Is there a gap in a dipole-conserving chain of thin-torus type?

Each site of an infinite chain has the states |0⟩, |1⟩, and H = Σhᵢ, where hᵢ acts on 4 consecutive sites as P₁ + P₂, with orthogonal projectors on
P₁: |0110⟩ − |1001⟩
P₂: the span of |0101⟩, |1010⟩, |1011⟩, |1101⟩
Bound Δ, the infimum of the positive spectrum over all finite defects and domain walls between zero-energy states.

All bounds are rounded outwards (lower ones down, upper ones up). The percentage width comes from the printed bounds.

The moves conserve the count N(1). Up to period 3, the repeating patterns on which no term acts are 0 and 1.

Upper bounds. H maps a finite defect in such patterns only to other shapes and positions of it, and any positive level among these is at least Δ. A search of thousands of defects for low levels gave these examples:
- …000 11000 111…, …000 100100 111… and …000 1000110 111… form a closed class, which stays in place. On it 2H = [[1,−1,0], [−1,2,−1], [0,−1,5]]. Here the lowest level is at most 0.1594, a root of 4x³ − 16x² + 15x − 2.
- …000 11000111 000…, …000 100100111 000…, …000 100011011 000… and …000 1000111001 000… form a closed class, which stays in place. On it 2H = [[1,−1,0,0], [−1,2,−1,0], [0,−1,6,−1], [0,0,−1,1]]. Here the lowest level is at most 0.1558, a root of 4x⁴ − 20x³ + 26x² − 10x + 1.
- …000 100011100011 000…, …000 1000111001001 000…, …000 1000110110001 000…, …000 1001001110001 000… and …000 110001110001 000… form a closed class, which stays in place. On it 2H = [[1,−1,0,0,0], [−1,2,−1,0,0], [0,−1,6,−1,0], [0,0,−1,2,−1], [0,0,0,−1,1]]. Here the lowest level is at most 0.1369, a root of 4x³ − 18x² + 17x − 2.

On 5 sites, h₁+h₂ splits the strings on which it acts into connected classes:
00101 (and 3 more with this spectrum): 1
00110 01001 (and 1 more with this spectrum): [[1,−1], [−1,1]]/2, eigenvalues 0, 1
01010 (and 4 more with this spectrum): 2
01101 10011 (and 1 more with this spectrum): [[3,−1], [−1,1]]/2, characteristic polynomial 2x² − 4x + 1, eigenvalues (2 − √2)/2, (2 + √2)/2

On 7 sites, h₁+h₂+h₃+h₄ has these lowest classes:
0001101 0010011 (and 1 more with this spectrum): [[3,−1], [−1,1]]/2, characteristic polynomial 2x² − 4x + 1, eigenvalues (2 − √2)/2, (2 + √2)/2
0010110 0011001 0100101 (and 1 more with this spectrum): [[5,−1,0], [−1,2,−1], [0,−1,3]]/2, characteristic polynomial 4x³ − 20x² + 29x − 11, eigenvalues 0.593, 1.74, 2.67
0011010 0100110 0101001 (and 1 more with this spectrum): [[5,−1,0], [−1,2,−1], [0,−1,5]]/2, characteristic polynomial (2x − 5)(2x² − 7x + 4), eigenvalues (7 − √17)/4, 5/2, (7 + √17)/4
0011011 0100111 (and 3 more with this spectrum): [[5,−1], [−1,1]]/2, characteristic polynomial x² − 3x + 1, eigenvalues (3 − √5)/2, (3 + √5)/2
0110001 1000110 1001001: [[1,0,−1], [0,1,−1], [−1,−1,2]]/2, eigenvalues 0, 1/2, 3/2
0110110 0111001 1001110: [[6,−1,−1], [−1,1,0], [−1,0,1]]/2, characteristic polynomial (2x − 1)(2x² − 7x + 2), eigenvalues (7 − √33)/4, 1/2, (7 + √33)/4
1011011 1100111 (and 1 more with this spectrum): [[7,−1], [−1,1]]/2, characteristic polynomial 2x² − 8x + 3, eigenvalues (4 − √10)/2, (4 + √10)/2

Lower bounds. Let εₘ be the least nonzero level of m consecutive terms with open ends. Terms more than 3 apart commute, so their products are ≥ 0, and ‖h‖ ≤ 1. Squaring the block and adding its translates, as Knabe did, then gives Δ ≥ (mεₘ − 3²)/(m − 3), which no length below makes positive. More flexibly, a semidefinite program makes Σᵢⱼhᵢhⱼ/(m − |i − j|) − γΣhᵢ/m + Y⊗1 − 1⊗Y ≥ 0 on the block, where Y acts on the excited states of m − 1 terms, within each class of strings that they connect. Over all translates Y cancels and only distant products are missing, so H² ≥ γH and Δ ≥ γ.
m | largest matrix | εₘ ≥ | in the class of | unknowns in Y | γ | seconds
4 | 3 | 0.2928 | 0001101 | 48 | none | 0.08
5 | 6 | 0.1339 | 01100011 | 121 | none | 0.1
6 | 6 | 0.1339 | 001100011 | 296 | none | 0.2
7 | 10 | 0.1339 | 0001100011 | 705 | 0.0759 | 5
8 | 10 | 0.1339 | 00001100011 | 1659 | 0.123 | 9
9 | 20 | 0.1339 | 000001100011 | 3882 | 0.123 | 24

What mattered at m = 8. Each version of that inequality is limited by a worst block state (uncertified), whose products at distance 0, 1, … add up to about the best γ, in units of its energy. With Y = 0 it has 8, 9, 2, 31, 31, 2, 9, 8% of its energy on successive terms (averaged over degenerate states), whereas Y forces equal shares.
version | % of its energy in the leading parts of h | products by distance | γ
Y = 0 | P₁: 91, P₂: 9 | 1.000, −0.093, −0.229, −0.894, ≈0, ≈0, ≈0, ≈0 | none
no products beyond distance 3 | P₁: 91, P₂: 9 | 1.000, −0.087, −0.174, −0.739 | none
full | P₁: 74, P₂: 26 | 1.000, −0.226, −0.484, −0.169, ≈0, ≈0, 0.002, ≈0 | 0.123

So 0.123 ≤ Δ ≤ 0.1369, a width of 10% of the upper bound.